²⁷Al in the d5/2–s1/2–d3/2 shell model with pairing and quadrupole forces, spin 5/2

²⁷Al is modelled as five protons and six neutrons outside an inert ¹⁶O core, in the finite basis of the orbits 0d5/2, 1s1/2 and 0d3/2 at ε = 0, 0.9 and 5.1 MeV. They interact only through isovector pairing of time-reversed states, with G = 0.5 MeV (so that a J = 0 pair in one orbit gains (j + ½)G), and the force −0.2 MeV·(r₁r₂/b²)² P₂(cos θ₁₂) between distinct nucleons, for oscillator orbitals of length b. Bound E, the lowest of the 12,878 levels with spin I = 5/2.

Bounds are rounded outwards (lower ones down, upper ones up). Gaps come from the printed numbers, and each set of other percentages is rounded to sum to 100%, counting any unlisted rest.

Diagonal elements of the interaction V, in MeV:
d5/2–d5/2, J = 0…5: −2.06, −0.37, −0.06, 0.23, 0.28, −0.20
d5/2–s1/2, J = 2, 3: 0.08, −0.40 (T = 0) and −0.08, 0.40 (T = 1)
d5/2–d3/2, J = 1…4: −0.43, 0.15, 0.22, −0.20 (T = 0) and −0.35, −0.04, 0.40, −0.08 (T = 1)
s1/2–s1/2, J = 0, 1: −0.50, 0
s1/2–d3/2, J = 1, 2: −0.40, −0.08 (T = 0) and 0.40, 0.08 (T = 1)
d3/2–d3/2, J = 0…3: −1.49, −0.10, 0.29, −0.10
Between J = 0 pairs in d5/2, s1/2, d3/2, V ≈ [−2.06, −1.56, −1.40; −1.56, −0.50, −1.27; −1.40, −1.27, −1.49].

Average over all determinants of protons (d5/2)⁵, neutrons (d5/2)⁶. Pair counts times means of the unrounded V, isospin 0 then 1, are 17.5·(−0.080) + 37.5·0.012 for d5/2–d5/2. With Σε = 0, this centroid, taken without regard to spin, is −0.95.

H is the sum over 55 pairs of V + (ε₁ + ε₂)/10, whose lowest eigenvalues, with their (J, T), are at least −3.963 (0, 1), −1.035 (1, 0), −0.811 (3, 0) and −0.682 (2, 1). So E ≥ 55·(−3.963) ≥ −217.97. By Sasaki's bound one pair state holds at most (11 − 1)/2 = 5 pairs, so filling the multiplets gives E ≥ 15·(−3.963) + 15·(−1.035) + 25·(−0.811) ≥ −95.25.

Minimizing ⟨H⟩ over two-body density matrices that obey necessary conditions gives a lower bound. Coupled to good angular momentum, the matrix has 63 entries, with ⟨I²⟩ = 35/4 (which fixes the spin only on average) and ⟨T²⟩ ≥ 3/4. D, Q and G require ⟨O†O⟩ ≥ 0 for O = aa, a†a† and a†a, and T1 and T2 require ⟨O†O + OO†⟩ ≥ 0 for a†a†a† and a†a†a, in blocks labelled by the rank and isospin of O. Where a row's optimum clearly violates a block not yet imposed, one is named.
conditions | blocks, largest size | E ≥ | gap | violated eigenvalue | time
D | 10, 5 | −135.50 | 2769% | G(1, 0): −8.2 | 30 ms
DQ | 20, 5 | −128.50 | 2620% | G(1, 0): −4.5 | 60 ms
DG | 22, 8 | −13.49 | 167% | Q(3, 0): −0.13 | 80 ms
DQG | 32, 8 | −13.02 | 157% | T1(1/2, 1/2): −0.29 | 80 ms
+T1 | 45, 22 | −10.52 | 104% | T2(3/2, 1/2): −0.088 | 0.2 s
+T2 | 60, 66 | −8.28 | 56% | – | 0.9 s
From above, diagonalization (64,299 states, 9 s) gives −5.64. So −8.28 ≤ E ≤ −5.64 MeV, with the lower bound from the +T2 row, whose own certificate isn't printed. Gaps to that upper bound are shares of 4.69 MeV, the trial state's gain below the centroid.

In the trial state, the DQG certificate's squares make up its gap of 7.38 MeV (G 72%, D 21%, Q 7%). Of its 12 G blocks, these matter most. Listed, from unrounded values, are the lowest eigenvalue at the DQ optimum, the MeV lost if the block is dropped, its squares' value in the trial state, and the main transitions in its leading square.
block | eigenvalue | loss | value | transitions
(1, 0) | −4.50 | 4.0 | 0.30 | 49% d3/2→d5/2, 32% d3/2→d3/2, 11% s1/2→s1/2
(3, 0) | −2.95 | 3.1 | 1.21 | 30% s1/2→d5/2, 26% d5/2→s1/2, 23% d5/2→d5/2
(2, 0) | −3.64 | 2.5 | 0.83 | 60% d3/2→d5/2, 12% d3/2→s1/2, 9% s1/2→d3/2
(1, 1) | −2.18 | 1.2 | 0.61 | 62% d3/2→d5/2, 13% s1/2→s1/2, 12% d3/2→d3/2
(2, 1) | −0.92 | 0.58 | 0.75 | 37% d3/2→s1/2, 35% s1/2→d5/2, 14% d3/2→d5/2
(4, 0) | −2.00 | 0.55 | 0.22 | 91% d3/2→d5/2, 5% d5/2→d3/2
(5, 0) | −1.27 | 0.37 | 0.64 | 100% d5/2→d5/2
(3, 1) | −0.73 | 0.24 | 0.69 | 36% s1/2→d5/2, 29% d5/2→s1/2, 19% d5/2→d5/2

The orbits' occupations (uncertified), and the number of pairs in the fullest J = 0 isotriplet:
optimum | d5/2 | s1/2 | d3/2 | pairs
DQ | 6.00 | 2.00 | 3.00 | 33.95
DQG | 6.98 | 2.15 | 1.87 | 3.97
+T1 | 8.04 | 2.07 | 0.89 | 3.78
+T2 | 8.42 | 1.83 | 0.76 | 3.32
diagonalization | 8.90 | 1.72 | 0.39 | 2.88

With ⟨H⟩ ≤ −5.64 added, the last rung proves that the lowest state has, on average, 6.21 to 10.44 nucleons in d5/2, 0.24 to 3.67 in s1/2 and 0.00 to 2.19 in d3/2. So d5/2 holds at least 0.56 fewer than the 11 of simple filling.